Raising a lower bound with many small moment matrices: one O–O σ bond and two lone pairs of the molecule O=COOO with its O4–O5 bond stretched to 1.85 Å

The molecule CH₂O₄ (SMILES O=COOO, with its heavy atoms numbered from the left), with its O4–O5 bond stretched from 1.37 to 1.85 Å. We keep 6 electrons in 4 localized RHF/6-31G orbitals, and freeze the other 34. Filled in the mean field: 1 = s(O4), 2 = σ(O4–O5), 3 = p(O5). Empty: 4 = σ*(O4–O5).

Let a_p and b_p remove an up and a down electron from orbital p, and E_pq = a_p†a_q + b_p†b_q. Then H = Σ h_pq E_pq + ½ Σ (pq|rs) (E_pq E_rs − δ_qr E_ps) is defined by these rounded integrals, with h_pq = h_qp and (pq|rs) = (qp|rs) = (rs|pq). Any others are set to zero. That can drop small repulsion integrals. With that and the rounding, this H is only a model of the active space. Energies are in millihartree.
h11 = −3540, h22 = −3147, h33 = −2830, h44 = −2904, h12 = −245, h13 = 12, h14 = −125, h23 = 8, h24 = −53
(11|11) = 863, (11|22) = 541, (11|33) = 264, (11|44) = 508, (22|22) = 586, (22|33) = 471, (22|44) = 571, (33|33) = 792, (33|44) = 543, (44|44) = 602
(12|12) = 66, (14|14) = 63, (23|23) = 18, (24|24) = 229, (34|34) = 25
(11|12) = −24, (11|14) = −30, (11|23) = −5, (11|24) = 228, (22|12) = 46, (22|14) = 44, (22|24) = 41, (33|12) = 19, (33|13) = 2, (33|14) = 39, (33|23) = −2, (33|24) = −201, (44|12) = 27, (44|14) = 35, (44|24) = −19
(12|13) = −2, (12|14) = 63, (12|24) = 10, (14|24) = −8, (23|34) = −20

E₀ is the lowest energy of this finite-basis H for 6 electrons with total spin 0. ⟨H⟩ is linear in the moments γ_pq = ⟨E_pq⟩ and Γ(pq|rs) = ⟨E_pq E_rs⟩ − δ_qr γ_ps, the spin-free one- and two-electron reduced density matrices (RDMs). As H is real, we can take the state to be real, with γ_pq = γ_qp and Γ(pq|rs) = Γ(rs|pq) = Γ(qp|sr). Minimizing ⟨H⟩ over all values of the moments that meet a chosen set of necessary conditions is a semidefinite program, and gives a lower bound (the variational 2-RDM method, or bootstrap).

Our operators are the excitations E_pq, the triplet excitations M_pq = √6 b_p†a_q, the singlet pairs S_pq = b_q a_p + b_p a_q, the triplet pairs T_pq = √6 a_q a_p, the hole pairs S† and T†, and c_p = √2 a_p and c†. The square roots only clear fractions. Averaging a state over all directions of its spin leaves γ and Γ unchanged, so we always do so, for trial states too. Then γ and Γ determine the averages of our operators' products. Normal ordering gives
⟨E_pq†E_rs⟩ = δ_pr γ_qs + Γ(qp|rs)
⟨S_pq†S_rs⟩ = Γ(pr|qs) + Γ(ps|qr)
For holes, add 2δ_pq w_rs + 2δ_rs w_pq − δ_ps w_rq − δ_rq w_ps to each Γ(pq|rs), where w = δ − γ.

The N-representability conditions that we impose are:
- Sum rules, two for the number of electrons and one for the total spin: Σ γ_pp = 6, Σ_r Γ(pq|rr) = 5γ_pq and Σ_r Γ(pr|rq) = −γ_pq.
- Box bounds: 0 ≤ γ_pp ≤ 2, 0 ≤ Γ(pp|qq) ≤ 4, and any other γ is within ±1 and Γ within ±2.
- ⟨A†A⟩ ≥ 0 for each single operator A above.
- The square O†O has ⟨O†O⟩ ≥ 0 for every real combination O of the operators in a chosen basis, so that their moment matrix ⟨A†B⟩ is positive semidefinite. It has a block for each type of operator, and the constant 1 counts as type E. Complete blocks give the P (S, T), Q (S†, T†) and G (E, M) conditions. With only two holes, Q alone would already be exact.

This H is small enough to diagonalize, so we do that first. To make a trial state, we take the main kets of the exact lowest state, and optimize and round their amplitudes. This trial state, which we don't normalize, gives an upper bound. In its kets, pq creates the singlet pair a_p†b_q† + a_q†b_p†, and pp creates a_p†b_p†.
ψ = 100|11 22 33⟩ − 34|11 33 44⟩ − 6|12 33 44⟩ − 4|11 24 33⟩ − 3|11 22 44⟩ + 3|14 22 33⟩ − 3|22 33 44⟩
Its energy is U ≈ −11939.281, and its correlation energy, counted from its first ket, is 82. The orbitals hold 1.99, 1.79, 2.00 and 0.23 electrons, each rounded separately. By the gap we mean U minus the lower bound, and by a gain or loss a rise or fall of the lower bound. We also solve with complete blocks beforehand, and use that bound and E₀ to judge our progress and decide when to stop.

We start with these operators in the basis:
Complete blocks: M, T†
The bound is then −12204.3.

Small matrices are cheaper than large ones, so instead of enlarging that basis we now choose small sets of operators of one type, and require each set's own moment matrix to be positive semidefinite. Sets may overlap. A step can start a new set, extend one, or merge two, and its cost is the number of new entries below the diagonal. At each step we look for moves that would rule out the current minimizer, and shortlist them by cheap estimates that use ψ. We try each candidate by solving again, and keep the one that gains most for its cost. Those that we show or work through are picked afterwards: the best of each sort of move, and a random sample of the others. Choices are made before rounding, and ties or very near ties are broken arbitrarily. Gains, losses and computed bounds follow from the rounded gaps, so a very small gain or loss shows as zero. Moments, matrix entries, weights and other diagnostics are each rounded from unrounded values, so they can disagree in the last digits, or show as zero when small. Numbers are computed in floating point unless they are called proved. Proved bounds are rounded outwards, and the windows between them come from the printed numbers, as do percentages. By the minimizer we mean the optimal moments, taken near their analytic centre if they aren't unique.

The dual solution is a certificate: it writes ⟨H⟩ as the bound plus nonnegative terms, such as weighted squares. A term's slack is its value in ψ, so the slacks add up to the gap and show where the bound, or ψ, falls short. In a tight certificate, an operator's square can therefore have a large weight only if the operator nearly annihilates ψ. A certificate's split into squares isn't unique, so squares that we quote in different places can come from different splits.

Step 1. The gap is 265.0. We try 18 candidates, and show 5.
Slack in each block or other part of the certificate, leaving out any that rounds to zero: single operators 3, M 262.
The off-diagonal moments that lower the minimizer's energy most, relative to ψ, are Γ(24|33) = 0.49 (−0.09 in ψ; coefficient −402 in ⟨H⟩, counting every term with this moment), Γ(24|42) = −0.98 (−0.01 in ψ; coefficient 229 in ⟨H⟩), Γ(11|24) = −0.45 (−0.09 in ψ; coefficient 456 in ⟨H⟩) and Γ(12|41) = −0.44 (0.04 in ψ; coefficient 126 in ⟨H⟩).
The minimizer has Γ(34|43) = −0.97 (−0.22 in ψ; coefficient 25 in ⟨H⟩), Γ(23|43) = 0.49 (0.00 in ψ; coefficient −40 in ⟨H⟩), Γ(34|34) = −0.51 (−0.05 in ψ; coefficient 25 in ⟨H⟩), γ22 = 1.49, γ24 = 0.00, γ33 = 1.48, γ44 = 1.49, Γ(23|32) = −0.94 and Γ(23|34) = 0.50. For O = E32 − E34 − E43,
⟨O†O⟩ = [γ22 + Γ(23|32)] + [γ44 + Γ(34|43)] + [γ33 + Γ(34|43)] − 2[γ24 + Γ(23|34)] − 2Γ(23|43) + 2Γ(34|34) = 0.55 + 0.52 + 0.51 − 1.00 − 0.98 − 1.02 = −1.42, against 1.7 in ψ.
candidate | a violated O | ⟨O†O⟩ | in ψ | cost | gain
start {E32, E34, E43} | E32 − E34 − E43 | −1.4 | 1.7 | 3 | 29.1
start {S12†, S14†} | S12† + S14† | −1.8 | <0.01 | 1 | 175.1
start {S22†, S33†, S44†} | S33† + 0.7 S22† + 0.7 S44† | −2.8 | 0.66 | 3 | 45.2
start {S23†, S34†} | S23† − S34† | −1.9 | 0 | 1 | 135.3
start {S24†, S33†} | S24† − S33† | −1.9 | 0.02 | 1 | 40.9
We start {S12†, S14†}.

Step 2. The gap is 89.9. We try 18 candidates, and show 5.
Slack by part: single operators 2, M 87, S† 1.
Terms with most slack, taking at most one from each block: the square of M24 − 0.94 M42 − 0.87 M23 − 0.59 M44 + … with weight 15 has 38.
candidate | a violated O | ⟨O†O⟩ | in ψ | cost | gain
add S11† to {S12†, S14†} | S11† − 0.8 S12† | −0.13 | 0.022 | 2 | 9.8
start {S12†, S22†} | S12† + 0.5 S22† | −0.089 | 0.043 | 1 | 4.1
start {S22†, S24†} | S24† + 0.8 S22† | −0.90 | 0.19 | 1 | 40.1
start {S22†, S24†, S44†} | S22† + 0.8 S24† + 0.5 S44† | −1.5 | 0.13 | 3 | 68.4
start {S22†, S33†, S44†} | S22† + 0.9 S33† + 0.8 S44† | −2.5 | 0.66 | 3 | 60.7
We start {S22†, S24†}.

Step 3. The gap is 49.8. We try 18 candidates, and show 8.
Terms with most slack: the square of M14 + 0.93 M12 + 0.39 M11 − 0.36 M21 + … with weight 34 has 22.
candidate | a violated O | ⟨O†O⟩ | in ψ | cost | gain
add S33† to {S12†, S14†} | S14† + 0.7 S33† | −0.17 | 0.009 | 2 | 5.5
add S11† to {S22†, S24†} | S11† + S24† | −0.34 | <0.001 | 2 | 13.9
add S33† to {S22†, S24†} | S24† − 0.9 S33† | −0.88 | 0.016 | 2 | 17.4
add S44† to {S22†, S24†} | S22† + S24† + 0.8 S44† | −1.6 | 0.89 | 2 | 28.3
start {S11†, S24†} | S11† + S24† | −0.34 | <0.001 | 1 | 5.5
start {S14†, S33†} | S14† + 0.7 S33† | −0.17 | 0.009 | 1 | 5.4
start {S24†, S33†} | S24† − 0.9 S33† | −0.88 | 0.016 | 1 | 16.9
start {S24†, S44†} | S24† + 0.3 S44† | −0.22 | 0.41 | 1 | 5.6
We start {S24†, S33†}.

Step 4. The gap is 32.9. We try 18 candidates, and show 6.
Slack by part: single operators 0.8, M 30.9, S† 1.2.
Terms with most slack: the square of M14 + 0.85 M12 + 0.41 M11 − 0.3 M21 + … with weight 47 has 18.
The minimizer has γ44 = 0.87 (0.23 in ψ) and Γ(14|41) = −0.80 (−0.21 in ψ; coefficient 63 in ⟨H⟩). For A = S12†, B = S14† and C = S44†,
⟨A†A⟩ = 2 − γ11 − γ22 + Γ(11|22) + Γ(12|21) = 0.02
⟨A†B⟩ = −γ24 + Γ(11|24) + Γ(12|41) = −0.016, ⟨B†B⟩ = 2 − γ11 − γ44 + Γ(11|44) + Γ(14|41) = 0.02
⟨A†C⟩ = 2Γ(14|24) = 0.21, ⟨B†C⟩ = −2γ14 + 2Γ(14|44) = 0.23, ⟨C†C⟩ = 4 − 4γ44 + 2Γ(44|44) = 1.83
So O = A + B − 0.2C has ⟨O†O⟩ = −0.095, against 0.10 in ψ.
candidate | a violated O | ⟨O†O⟩ | in ψ | cost | gain
merge {S12†, S14†} and {S22†, S24†} | S12† + 0.8 S24† + 0.5 S22† | −0.16 | 0.022 | 4 | 8.7
add S44† to {S12†, S14†} | S12† + S14† − 0.2 S44† | −0.095 | 0.10 | 2 | 5.1
add S12† to {S22†, S24†} | S12† + 0.8 S24† + 0.5 S22† | −0.16 | 0.022 | 2 | 3.4
add S44† to {S22†, S24†} | S22† + 0.5 S44† | −0.43 | 0.091 | 2 | 18.1
add S44† to {S24†, S33†} | S24† + 0.3 S44† | −0.21 | 0.41 | 2 | 4.1
start {S22†, S44†} | S22† + 0.5 S44† | −0.43 | 0.091 | 1 | 12.4
We start {S22†, S44†}.

Step 5. The gap is 20.46. We try 18 candidates, and show 6.
Slack by part: single operators 0.9, M 15.9, S† 3.7.
The minimizer has γ44 = 0.58 (0.23 in ψ) and Γ(12|14) = −0.09 (0.00 in ψ; coefficient 126 in ⟨H⟩). For A = S11† and B = S24†,
⟨A†A⟩ = 4 − 4γ11 + 2Γ(11|11) = 0
⟨A†B⟩ = 2Γ(12|14) = −0.17, ⟨B†B⟩ = 2 − γ22 − γ44 + Γ(22|44) + Γ(24|42) = 0.01
So O = A + B has ⟨O†O⟩ = −0.33, against less than 0.001 in ψ.
candidate | a violated O | ⟨O†O⟩ | in ψ | cost | gain
merge {S22†, S24†} and {S22†, S44†} | S24† + 0.9 S22† + 0.4 S44† | −0.23 | 0.064 | 1 | 5.70
add S11† to {S22†, S44†} | S11† + 0.8 S22† + 0.5 S44† | −0.46 | 0.14 | 2 | 12.15
start {S11†, S12†} | S11† − 0.8 S12† | −0.092 | 0.022 | 1 | 5.51
start {S11†, S24†} | S11† + S24† | −0.33 | <0.001 | 1 | 9.50
start {S11†, S24†, S44†} | S11† + 0.9 S24† + 0.2 S44† | −0.37 | 0.15 | 3 | 15.22
start {S14†, S24†} | S24† + 0.9 S14† | −0.12 | 0.001 | 1 | 2.33
We start {S11†, S24†}.

Step 6. The gap is 10.96. We try 21 candidates, and show 8.
Slack by part: M 9.2, S† 1.8.
The minimizer has Γ(11|11) = 1.934 (1.98 in ψ), Γ(14|14) = −0.19 (−0.05 in ψ; coefficient 63 in ⟨H⟩), γ11 = 1.967, γ44 = 0.45 and Γ(44|44) = 0.38. For O = S11† + 0.1 S44†,
⟨O†O⟩ = [4 − 4γ11 + 2Γ(11|11)] + 0.01[4 − 4γ44 + 2Γ(44|44)] + 0.4Γ(14|14) = 0.000 + 0.030 − 0.076 = −0.046, against 0.017 in ψ.
candidate | a violated O | ⟨O†O⟩ | in ψ | cost | gain
merge {S12†, S14†} and {S11†, S24†} | S11† − S12† − 0.03 S24† | −0.10 | 0.029 | 4 | 3.02
merge {S22†, S24†} and {S22†, S44†} | S24† + 0.9 S22† + 0.4 S44† | −0.20 | 0.064 | 1 | 2.58
merge {S22†, S44†} and {S11†, S24†} | S11† + 0.9 S22† + 0.5 S44† + 0.4 S24† | −0.70 | 0.11 | 4 | 9.13
add S11† to {S12†, S14†} | S11† − S12† | −0.095 | 0.029 | 2 | 2.50
add S11† to {S22†, S44†} | S11† + 0.9 S22† + 0.4 S44† | −0.59 | 0.015 | 2 | 7.81
add S12† to {S22†, S44†} | S12† + 0.9 S22† + 0.3 S44† | −0.076 | 0.010 | 2 | 1.94
add S24† to {S22†, S44†} | S24† + 0.9 S22† + 0.4 S44† | −0.20 | 0.064 | 2 | 2.58
start {S11†, S44†} | S11† + 0.1 S44† | −0.046 | 0.017 | 1 | 4.94
We start {S11†, S44†}.

Step 7. The gap is 6.02. We try 19 candidates, and show 5.
Terms with most slack: the square of M12 − 0.96 M14 − 0.93 M11 + 0.65 M22 + … with weight 26 has 2.3; the square of S24† − 0.33 S33† with weight 62 has 0.6; the square of S22† + 0.38 S44† with weight 93 has 0.5.
candidate | a violated O | ⟨O†O⟩ | in ψ | cost | gain
merge {S22†, S44†} and {S11†, S44†} | S11† + 0.9 S22† + 0.4 S44† | −0.30 | 0.015 | 1 | 2.87
merge {S22†, S44†} and {S11†, S24†} | S22† + 0.9 S11† + 0.6 S24† + 0.4 S44† | −0.42 | 0.012 | 4 | 4.19
add S22† to {S12†, S14†} | S12† + 0.3 S22† | −0.026 | 0.0062 | 2 | 2.33
add S11† to {S22†, S44†} | S11† + 0.9 S22† + 0.4 S44† | −0.30 | 0.015 | 2 | 2.87
start {S23†, S34†} | S23† − 0.9 S34† | −0.17 | 0 | 1 | 2.66
We merge {S22†, S44†} and {S11†, S44†}.

Step 8. The gap is 3.15. We try 22 candidates, and show 7.
Terms with most slack: the square of M34 + 0.81 M32 − 0.17 M31 + 0.17 M13 + … with weight 50 has 1.3; the square of S24† − 0.41 S33† with weight 50 has 0.5.
The minimizer has γ44 = 0.31 (0.23 in ψ) and Γ(14|41) = −0.29 (−0.21 in ψ; coefficient 63 in ⟨H⟩). For A = S14† and B = S24†,
⟨A†A⟩ = 2 − γ11 − γ44 + Γ(11|44) + Γ(14|41) = 0.008
⟨A†B⟩ = −γ12 + Γ(12|44) + Γ(14|42) = −0.016, ⟨B†B⟩ = 2 − γ22 − γ44 + Γ(22|44) + Γ(24|42) = 0.007
So O = A + B has ⟨O†O⟩ = −0.017, against 0.0004 in ψ.
candidate | a violated O | ⟨O†O⟩ | in ψ | cost | gain
merge {S22†, S24†} and {S11†, S22†, S44†} | S22† + S24† + 0.3 S44† + 0.1 S11† | −0.060 | <0.0001 | 2 | 1.32
merge {S22†, S24†} and {S24†, S33†} | S24† − 0.3 S33† + 0.1 S22† | −0.0031 | 0.00080 | 1 | 0.32
merge {S24†, S33†} and {S11†, S22†, S44†} | S22† + S33† + 0.4 S44† + 0.1 S11† | −0.28 | 0.003 | 6 | 3.01
add S44† to {S12†, S14†} | S12† − 0.07 S44† | −0.0064 | 0.00035 | 2 | 1.34
start {S12†, S33†, S44†} | S12† − 0.7 S33† − 0.1 S44† | −0.039 | 0.0013 | 3 | 1.02
start {S14†, S24†} | S14† + S24† | −0.017 | 0.0004 | 1 | 0.16
start {S23†, S34†} | S23† − 0.9 S34† | −0.069 | 0 | 1 | 1.32
We start {S23†, S34†}.

Step 9. The gap is 1.828. We try 18 candidates, and show 8.
candidate | a violated O | ⟨O†O⟩ | in ψ | cost | gain
merge {S12†, S14†} and {S22†, S24†} | S24† + 0.7 S14† + 0.1 S22† | −0.0055 | 0.00080 | 4 | 0.453
merge {S24†, S33†} and {S11†, S22†, S44†} | S33† + 0.9 S22† + 0.4 S44† + 0.1 S11† | −0.30 | 0.013 | 6 | 1.763
add S12† to {S24†, S33†} | S33† − 0.9 S12† | −0.0091 | 0.025 | 2 | 0.147
add S44† to {S24†, S33†} | S33† − 0.8 S24† + 0.1 S44† | −0.038 | 0.0051 | 2 | 0.889
add S33† to {S11†, S22†, S44†} | S33† + 0.9 S22† + 0.4 S44† | −0.30 | 0.015 | 3 | 1.604
start {S12†, S22†} | S12† + 0.2 S22† | −0.0029 | 0.00023 | 1 | 0.444
start {S12†, S33†} | S33† − 0.9 S12† | −0.0091 | 0.025 | 1 | 0.065
start {S22†, S33†, S44†} | S33† + 0.9 S22† + 0.4 S44† | −0.30 | 0.015 | 3 | 1.603
We add S33† to {S11†, S22†, S44†}.

We stop here, because the gap meets our target of 0.333. We did try 18 more candidates, which would have gained up to 0.159, but we leave them out. We end with 6 sets and 11 entries, for which the bound is −11939.505 and the gap is 0.224:
set | loss if removed
S12†, S14† | 8.02
S22†, S24† | 1.262
S24†, S33† | 0.299
S11†, S24† | 2.291
S23†, S34† | 1.270
S11†, S22†, S33†, S44† | 27.02
Merging all the sets of each type would take 36 entries and leave a gap of 0.064.

Completing every block, which gives all of P, Q and G, would leave a gap of 0.064. Adding the T1 and T2 conditions as well, ⟨O†O + OO†⟩ ≥ 0 for every cubic O, would leave 0.064.

The sum-of-squares certificate for the conditions that we chose, rounded to rational numbers and verified in exact arithmetic, proves E₀ ≥ −11939.506. These are some of its main squares:
weight | operator | slack
288 | S11† + 0.05 S44† + 0.04 S22† + … | 0.002
251 | S14† + 0.45 S12† | 0.007
164 | S22† + 0.35 S44† + 0.05 S33† | 0.012
136 | S24† + 0.12 S22† | <0.0001
92 | M11 − 0.79 M22 + 0.31 M21 + 0.22 M14 + … | 0.037
67 | M14 − 0.5 M12 + 0.12 M22 − 0.07 M21 + … | 0.011
To see why S11† and S44† go together, note that S11†|22 33 44⟩ = S44†|11 22 33⟩. These kets have amplitudes −3 and 100 in ψ, so they cancel in S11† + 0.03 S44†. Its square averages to 0 in ψ, against 0.0032 for S11† alone.
Since S14† puts an electron into the nearly full s(O4), it nearly annihilates ψ, and its square averages to only 0.0032 there.
Note that S22†|11 33 44⟩ = S44†|11 22 33⟩. These kets have amplitudes −34 and 100 in ψ, so they cancel in S22† + 0.34 S44†. Its square averages to 0 in ψ, against 0.41 for S22† alone.

With the trial state, we have proved −11939.506 ≤ E₀ ≤ −11939.281, a window of 0.225, or 0.27% of ψ's correlation energy. Our earlier diagonalization gave E₀ ≈ −11939.345, so the lower bound is off by 0.161 and the upper by 0.064.